The lowest energy per electron in the attractive Hubbard model on the simple cubic lattice

Spin-½ electrons move on an infinite three-dimensional lattice. The bond vectors, in the lattice basis, are (1,0,0), (0,1,0), (0,0,1). Each site has six bonds.

  H = −Σ_bonds t T_ij + Σ_sites U d_i,

with T_ij = Σ_σ (c†_iσ c_jσ + h.c.), n_i = n_i↑ + n_i↓ and d_i = n_i↑ n_i↓. Here t = 1 and U = −4. What is the least x = x_c for which H + xN ≥ 0 at every electron number N? Then −x_c is the infimum of the energy per electron.

Bounds are rounded outwards (lower ones down, upper ones up), and Lanczos's values of Δ up; a tiny safety margin can shift even round values. Percentages come from the printed bounds.

A lower bound on x_c. A pair of energy Δ shows that x_c ≥ −Δ/2. The one-electron band is ε = −2 cos k₁ − 2 cos k₂ − 2 cos k₃. Apply c†_i↑ c†_i↓, summed over the cells R with phase exp(ik·R) at k = (0, 0, 0), to the empty lattice. Lanczos's recursion from this state has the diagonal elements −4, 0, 0, 0, 0 and squared couplings 24, 36, 340/9, 308/9. Two vectors give Δ = −2 − √(4 + 24) ≤ −7.2915, and further ones −8.9175, −9.9280 and −10.5017.
A larger basis has every configuration, up to translation, that H reaches in a few steps from a pair within one site. With 129 of them, the lowest Δ is about −10.554 at k = (0, 0, 0), −9.593 at (0, 0, π/2), −7.920 at (0, 0, π), −6.986 at (0, π, π/2), −5.656 at (0, π, π), −5.813 at (2π/3, 2π/3, 2π/3) and −4.000 at (π, π, π). At k = (0, 0, 0) the proved bounds are:
steps | configurations | x_c is at least
1 | 7 | 3.6457
2 | 25 | 4.4587
3 | 63 | 4.9688
4 | 129 | 5.2768
6 | 377 | 5.5954
8 | 833 | 5.7439
One electron at k = (0, 0, 0) has energy at most −6.0000, so x_c ≥ 6, which is better.

An upper bound. Spread the terms of one cell of H + xN over equivalent places in a cluster operator h. The whole is then a positive sum of symmetric copies of h, so if the empty state is lowest in each, it is an exact ground state. The table has the least x for which this was proved, with each type of term's total shared equally and with the shares optimized. Sites are named by position, so 100 is the site at (1,0,0).
row | sites | bonds | equal weights | optimized | excess over 6 | seconds
(a) | 000 001 | 1 | 7.083 | 7.083 | 18% | <0.1
(b) | 000 001 010 | 2 | 7.221 | 6.773 | 13% | <0.1
(c) | 000 001 010 011 | 4 | 6.618 | 6.618 | 10% | <0.1
(d) | 000 001 010 100 | 3 | 7.697 | 6.606 | 10% | <0.1
(e) | 000 001 010 011 100 | 5 | 6.981 | 6.510 | 8.5% | 0.1
(f) | 001 010 011 012 021 | 4 | 8.220 | 6.501 | 8.4% | <0.1
(g) | 000 001 010 011 100 101 | 7 | 6.696 | 6.440 | 7.3% | 0.2
(h) | 001 010 011 012 021 111 | 5 | 8.738 | 6.427 | 7.1% | 0.2
(i) | 000 001 010 011 100 101 110 | 9 | 6.594 | 6.388 | 6.5% | 0.7
(j) | 011 101 110 111 112 121 211 | 6 | 9.239 | 6.373 | 6.2% | 0.7
(k) | 000 001 010 011 100 101 110 111 | 12 | 6.349 | 6.349 | 5.8% | 2
(l) | 011 012 101 110 111 112 121 211 | 8 | 8.404 | 6.334 | 5.6% | 3

Row (a), with sites numbered from 1 as listed, has bonds 12. At x = 7.09, take
  h = −3 T_12 − 4(d_1 + d_2)/2 + 7.09(n_1 + n_2)/2.
With 1, 2, … electrons the lowest levels are all positive: about 0.55, 0.007, 5.64, 10.18. So x_c ≤ 7.09. The table's 7.083 has a separate certificate, not shown, with less rounded coefficients.

Row (b) has bonds 12 13. At x = 6.78, take
  h = −3(T_12 + T_13)/2 − 2.772 d_1 − 1.228(d_2 + d_3)/2 + 3.775 n_1 + 3.005(n_2 + n_3)/2.
The levels are all positive: about 0.23, 0.005, 1.31, 2.30, 6.49, 9.56. So x_c ≤ 6.78. The table's 6.773 has a separate certificate.

Row (e) has bonds 12 13 15 24 34. At x = 6.51, take
  h = −1.956(T_12 + T_13)/2 − 0.885 T_15 − 0.159(T_24 + T_34)/2 − 2.355 d_1 − 1.312(d_2 + d_3)/2 + 0.166 d_4 − 0.499 d_5 + 3.312 n_1 + 2.247(n_2 + n_3)/2 + 0.037 n_4 + 0.914 n_5.
The levels are all positive: about 0.0003, 0.0003, 0.08, 0.29, 1.12, 1.67, 2.61, 3.13, 6.65, 9.02. So x_c ≤ 6.51.

Row (g) has bonds 12 13 15 24 26 34 56. At x = 6.44, take
  h = −0.93 T_12 − 1.83(T_13 + T_15 + T_24 + T_26)/4 − 0.24(T_34 + T_56)/2 − 2.805(d_1 + d_2)/2 − 1.195(d_3 + d_4 + d_5 + d_6)/4 + 4.137(n_1 + n_2)/2 + 2.303(n_3 + n_4 + n_5 + n_6)/4.
The levels are all positive: about 0.07, 0.0003, 0.40, 0.68, 1.11, 1.42, 1.95, 2.38, 3.61, 4.48, 7.00, 8.88. So x_c ≤ 6.44.

Row (l) is best, and equal weights reach only 6.349. Result: 6 ≤ x_c ≤ 6.334. So no larger complex can lie more than 0.334 per electron below the best of the trial states. The upper bound comes from row (l), by a separate certificate that is not shown.